Moment hierarchy for the transverse-field Ising antiferromagnet on the triangle-decorated lonsdaleite lattice, J = (1, 1, 1, 1), h = 1.5

Spins 1/2 with Pauli matrices X, Y, Z sit on the infinite lonsdaleite lattice with an extra site joined to both ends of every bond. Its 3D cell has twelve sites (A1 to A4, B1 to B6, C1, C2), and A4(−1,0,0) is A4 shifted by (−1,0,0) cells. Each cell's 24 bonds form four symmetry classes:
class 1, J₁ = 1: A1–A4, A1–A4(−1,0,0), A1–A4(0,1,0), A2–A3, A2–A3(−1,0,0), A2–A3(0,1,0) (original bonds, making sheets)
class 2, J₂ = 1: A1–B1, A1–B2, A1–B5, A2–B3, A2–B4, A2–B6, A3–B3, A3–B4(0,−1,0), A3–B6(1,0,0), A4–B1(0,−1,0), A4–B2, A4–B5(1,0,0) (making sheets)
class 3, J₃ = 1: A1–A2, A3–A4(0,0,1) (original bonds, making dimers)
class 4, J₄ = 1: A1–C1, A2–C1, A3–C2, A4–C2(0,0,−1) (making three-site paths)
H = Σ J ZᵢZⱼ − h Σ Xᵢ counts each bond once, with h = 1.5. Bound the ground-state energy per site, e.

Bounds and proved ranges are rounded outwards (lower ends down, upper ends up). Gaps and percentages come from the printed numbers.

Let z₁, z₂, z₃, z₄ be the means of ⟨ZZ⟩ over each class and x(A), x(B), x(C) those of ⟨X⟩ over each letter's sites. Then e = 0.5 z₁ + z₂ + (1/6)z₃ + (1/3)z₄ − 0.5 x(A) − 0.75 x(B) − 0.25 x(C). Squares give a first bound. Products are symmetrized, so that anticommuting strings cancel, and a string outside H is bounded by ±1.
Call A1 site 0 and A4, A4(−1,0,0), A4(0,1,0), B1, B2, B5, A2, C1 sites 1 to 8, with T₁ = Z₀Z₁+Z₀Z₂+Z₀Z₃, T₂ = Z₀Z₄+Z₀Z₅+Z₀Z₆, T₃ = Z₀Z₇, T₄ = Z₀Z₈ and T₅ = X₀. For V = −1.22 − 0.14 T₁ − 0.26 T₃ − 0.16 T₄ + T₅,
  0 ≤ V² = 1.4884 + 0.3416 T₁ + 0.6344 T₃ + 0.3904 T₄ − 2.44 T₅ + 0.0196 T₁² + 0.0728 T₁T₃ + 0.0448 T₁T₄ − 0.28 T₁T₅ + 0.0676 T₃² + 0.0832 T₃T₄ − 0.52 T₃T₅ + 0.0256 T₄² − 0.32 T₄T₅ + T₅².
On average T₁ = 3z₁, T₃ = z₃, T₄ = z₄, T₅ = x(A), T₁² ≤ 9, T₁T₃ ≤ 3, T₁T₄ ≤ 3, T₁T₅ = 0, T₃² = 1, T₃T₄ = z₄, T₃T₅ = 0, T₄² = 1, T₄T₅ = 0 and T₅² = 1, so 1.0248 z₁ + 0.6344 z₃ + 0.4736 z₄ − 2.44 x(A) ≥ −3.1108.
Call B1 site 0 and A1, A4(0,1,0) sites 1 to 2, with T₁ = Z₀Z₁+Z₀Z₂ and T₂ = X₀. For V = −1.18 − 0.67 T₁ + T₂,
  0 ≤ V² = 1.3924 + 1.5812 T₁ − 2.36 T₂ + 0.4489 T₁² − 1.34 T₁T₂ + T₂².
On average T₁ = 2z₂, T₂ = x(B), T₁² = 2 + 2z₁, T₁T₂ = 0 and T₂² = 1, so 0.8978 z₁ + 3.1624 z₂ − 2.36 x(B) ≥ −3.2902.
Call C1 site 0 and A1, A2 sites 1 to 2, with T₁ = Z₀Z₁+Z₀Z₂ and T₂ = X₀. For V = −1.1 − 0.44 T₁ + T₂,
  0 ≤ V² = 1.21 + 0.968 T₁ − 2.2 T₂ + 0.1936 T₁² − 0.88 T₁T₂ + T₂².
On average T₁ = 2z₄, T₂ = x(C), T₁² = 2 + 2z₃, T₁T₂ = 0 and T₂² = 1, so 0.3872 z₃ + 1.936 z₄ − 2.2 x(C) ≥ −2.5972.
Multiplying by 0.2049, 0.3162 and 5/44 and adding gives e ≥ −1.97291 + R, with the remainder R = 0.00614 z₁ + 0.00005 z₂ − 0.00733 z₃ + 0.0163 z₄ − 0.00005 x(A) − 0.00377 x(B) (rounded away from zero). Since z₁ ≥ −1, z₂ ≥ −1, z₃ ≤ 1, z₄ ≥ −1, x(A) ≤ 1 and x(B) ≤ 1, R ≥ −0.03364. So e ≥ −2.0066.

Any state bounds e from above. These repeat a unit along the given cell vectors, perhaps with commuting or disjoint gates on top, so that interval arithmetic can evaluate them on the infinite lattice.
optimized unit | repeated by | e ≤
twelve unentangled spins | (1,0,0) (0,1,0) (0,0,1) | −1.7604
twelve spins with 24 commuting gates exp(−iθSᶻSᶻ), one a bond, in local axes | (1,0,0) (0,1,0) (0,0,1) | −1.7831
two 12-site clusters | (1,0,0) (0,1,0) (0,0,2) | −1.7769
one 12-site cluster joined by three 4-site gates | (1,0,0) (0,1,0) (0,0,1) | −1.7894

The matrix ⟨P†Q⟩ over any list of operators is positive semidefinite in every state. A ground state averaged over symmetries keeps its energy, so entries can be equated under translations and 24 point operations, and many vanish or coincide by spin symmetries and time reversal. Optimizing over the remaining entries, or moments, is a semidefinite program, whose dual certificate is verified in interval arithmetic. Lists are centred on A1, B1 and C1, with 1 included, and reach is the sum of an operator's sites' distances from the centre, in bonds. For example, with A1, A4, B1, A2 as sites 0 to 3, the matrix's real part includes
P \ Q | Z₀ | Z₁ | Z₂ | Z₃ | iY₀
Z₀ | 1 | z₁ | z₂ | z₃ | x(A)
Z₁ | z₁ | 1 | ⟨Z₁Z₂⟩ | ⟨Z₁Z₃⟩ | 0
Z₂ | z₂ | ⟨Z₁Z₂⟩ | 1 | ⟨Z₂Z₃⟩ | 0
Z₃ | z₃ | ⟨Z₁Z₃⟩ | ⟨Z₂Z₃⟩ | 1 | 0
iY₀ | x(A) | 0 | 0 | 0 | 1

rung | operators added (how many at each centre) | moments | e ≥ | relative gap to −1.7894 | seconds
1 | X, Y, Z to reach 1 (27+9+9); H's own bond strings to reach 1 (8+2+2) | 52 | −1.8559 | 3.7% | <0.1
2 | X, Y, Z to reach 2 (99+45+45); H's own bond strings to reach 4 (48+21+21) | 468 | −1.8395 | 2.8% | 0.2
3 | other Pauli strings on bonds to reach 2 (96+24+24) | 1075 | −1.8008 | 0.64% | 0.8
4 | X, Y, Z to reach 3 (282+153+153); other Pauli strings on bonds to reach 3 (288+120+120) | 4148 | −1.7960 | 0.37% | 31

Starting from rung 3's −1.8008, each group of operators is either dropped or extended by one shell, and the extensions' gains were used to choose rung 4:
operators | e ≥ if dropped | next reach (how many) | moments | e ≥ if extended
X, Y, Z | −1.8124 | 3 (282+153+153) | 2166 | −1.7984
H's own bond strings | −1.8038 | 5 (120+57+57) | 1649 | −1.8008
other Pauli strings on bonds | −1.8395 | 3 (288+120+120) | 2777 | −1.7972
Dropping other Pauli strings on bonds costs most, 0.0387 or 339% of that rung's gap. Of the extensions that were run, that of other Pauli strings on bonds gains most, 0.0036 or 32% of that rung's gap.

Rung 4 raises the −2.0066 worked out above to −1.7960, with a separate certificate that isn't printed. So −1.7960 ≤ e ≤ −1.7894, which is 0.0290 to 0.0356 below the unentangled state's −1.7604. Minimizing and maximizing a mean under rung 3 and e ≤ −1.7894 bounds it too.
symmetry-averaged mean | rung 4, uncertified | best trial state | proved range
z₁ | −0.660 | −0.697 | −0.831 to −0.422
z₂ | −0.084 | −0.069 | −0.172 to −0.026
z₃ | −0.660 | −0.702 | not run
z₄ | −0.084 | −0.066 | not run
x(A) | 0.535 | 0.501 | not run
x(B) | 0.976 | 0.982 | not run
x(C) | 0.976 | 0.983 | ≥ 0.890
ZZ on A1–B3 (2 steps) | 0.012 | not run | −0.075 to 0.114
ZZ on A1–B1(0,−1,0) (2 steps) | 0.012 | not run | −0.048 to 0.084
ZZ on A1–A2(0,0,−1) (3 steps) | −0.627 | not run | −0.865 to −0.120
ZZ on A1–B3(0,0,−1) (3 steps) | −0.002 | not run | not run
ZZ on A1–B4(1,0,0) (4 steps) | −0.002 | not run | not run

At other values of h, rung 3 and a state with commuting gates, its repeating unit and angles chosen afresh for each row, give these bounds, beside some of the rung's uncertified means:
h | e ≥ | e ≤ | relative gap | x(A) | x(B) | x(C) | ZZ on A1–B3
0 | −0.6667 | −0.6666 | 0.015% | 0.00 | 0.00 | 0.00 | 0.11
0.5 | −1.0189 | −1.0134 | 0.54% | 0.23 | 0.98 | 0.98 | 0.003
1 | −1.3973 | −1.3858 | 0.83% | 0.39 | 0.98 | 0.98 | 0.01
2 | −2.2294 | −2.2060 | 1.1% | 0.70 | 0.97 | 0.97 | 0.02
2.5 | −2.6811 | −2.6564 | 0.93% | 0.82 | 0.98 | 0.98 | 0.02
3.5 | −3.6294 | −3.6192 | 0.28% | 0.93 | 0.98 | 0.98 | 0.02